Effective mass along ∇z from the ground state's density, in a tetragonal lattice with space group P4/nmm

In the infinite continuum, H = −∇² + (∇²√ρ)/√ρ has ground state √ρ, where

ρ = 1 − 0.3 C₁ − 0.2 C₂
C₁ = sin x sin z + sin y sin z
C₂ = sin x sin y cos z

The coordinates are the phases of the reciprocal basis vectors, in which ∇² = ∂x² + ∂y² + 1.5∂z². For small k along ∇z the lowest band is φ|k|². Bound φ = m/m*, which is also a mean-field condensate's superfluid fraction at this density.

Bounds are rounded outwards (lower ones down, upper ones up). Percentages come from the printed numbers.

For periodic u, the state √ρ exp(iκ(z + u)) has energy κ²J, where J = ⟨ρ|∇(z + u)|²⟩ is a mean over the cell. The best u is exact to order κ², so φ = min J/1.5. Subdividing the cell proves 0.36 ≤ ρ ≤ 1.64, so φ ≥ 0.36. By Cauchy–Schwarz, any conserved current also gives a lower bound. A uniform one gives φ ≥ 1/⟨1/ρ⟩ ≥ 0.94, and straight streamlines (Leggett) the mean of each line's harmonic mean, φ ≥ 0.94. At fixed z, ρ averages to 1, so no u(z) improves on φ ≤ 1.

Any u has a residual r = ∇·ρ∇(z + u), and correcting it would lower J by exactly ⟨r (−∇·ρ∇)⁻¹ r⟩. Replacing ρ there by its extremes puts the minimum between J − R/0.36 and J − R/1.64, where R = ⟨r (−∇²)⁻¹ r⟩. These ten waves are needed, with −∇²f = tf:

wave | t | mean square
f₁ = sin x cos z + sin y cos z | 2.5 | 1/2
f₂ = sin x sin y sin z | 3.5 | 1/8
f₃ = sin x + sin y | 1 | 1
f₄ = cos 2x sin y + sin x cos 2y | 5 | 1/2
f₅ = sin 2z | 6 | 1/2
f₆ = sin x cos 2z + sin y cos 2z | 7 | 1/2
f₇ = sin x sin y sin 2z | 8 | 1/8
f₈ = cos 2x sin 2z + cos 2y sin 2z | 10 | 1/2
f₉ = cos 2x sin y cos 2z + sin x cos 2y cos 2z | 11 | 1/4
f₁₀ = cos 2x cos 2y sin 2z | 14 | 1/8

∇z·∇C₁ = 1.5 f₁ and ∇z·∇C₂ = −1.5 f₂. So u = 0 has r = −0.45 f₁ + 0.3 f₂ and R = 0.45²×(1/2)/2.5 + 0.3²×(1/8)/3.5 ≈ 0.04371, giving 0.919 ≤ φ ≤ 0.983, which gains nothing from below. Next vary u in f₁ and f₂.

−∇·(C₁∇f₁) = (3/2) f₅ + 4 f₇ − (5/4) f₈
−∇·(C₂∇f₁) = −(1/2) f₄ + (3/4) f₆ − (5/4) f₉
−∇·(C₁∇f₂) = (1/4) f₃ − (3/4) f₄ − f₆ + (3/2) f₉
−∇·(C₂∇f₂) = (3/8) f₅ − (5/8) f₈ + (7/8) f₁₀

With coefficients c₁ and c₂, J = 1.5 + 0.45 c₁ − 0.075 c₂ + 1.25 c₁² + 0.4375 c₂². Near its minimum, u = −0.18 f₁ + 0.09 f₂ has J ≈ 1.45629 and
r = −0.015 f₂ + 0.00675 f₃ − 0.00225 f₄ − 0.07425 f₅ − 0.054 f₆ − 0.216 f₇ + 0.05625 f₈ + 0.0855 f₉ + 0.01575 f₁₀.
Then R ≈ 0.00178 (its largest parts being 41% from f₇, 26% from f₅ and 12% from f₆), so 0.9675 ≤ φ ≤ 0.9702. The best u has the symmetry of ∇z·∇ρ, and all such waves up to a cutoff give:

symmetrized waves in u | J/1.5 ≤ | φ ≥ | φ ≤ | width/(1 − φ) | time
4 with t ≤ 3.5 | 0.9709 | 0.9676 | 0.9702 | 8.5% | 0.7 ms
9 with t ≤ 7 | 0.9704 | 0.9683 | 0.9700 | 5.6% | 0.6 ms
21 with t ≤ 14.5 | 0.969582 | 0.969460 | 0.969555 | 0.31% | 5 ms
47 with t ≤ 26.5 | 0.9695323 | 0.9695231 | 0.9695303 | 0.024% | 1 ms
106 with t ≤ 50.5 | 0.96952827 | 0.96952804 | 0.96952822 | 0.00059% | 2 ms

So 1.03142949 ≤ m*/m ≤ 1.03142969. Second order in ρ − 1 gives 1 − 0.04371/1.5, which is provably too high, by about 4.4% of 1 − φ. Along ∇x, φ lies in [0.9892, 0.9893], so that direction is lighter.

Changing the modulation gives:

ρ | second order | certified φ
1 − 0.15 C₁ − 0.1 C₂ | 0.9927 | [0.9926, 0.9927]
1 − 0.2 C₂ | 0.9979 | [0.9978, 0.9979]
1 − 0.3 C₁ | 0.9730 | [0.9718, 0.9719]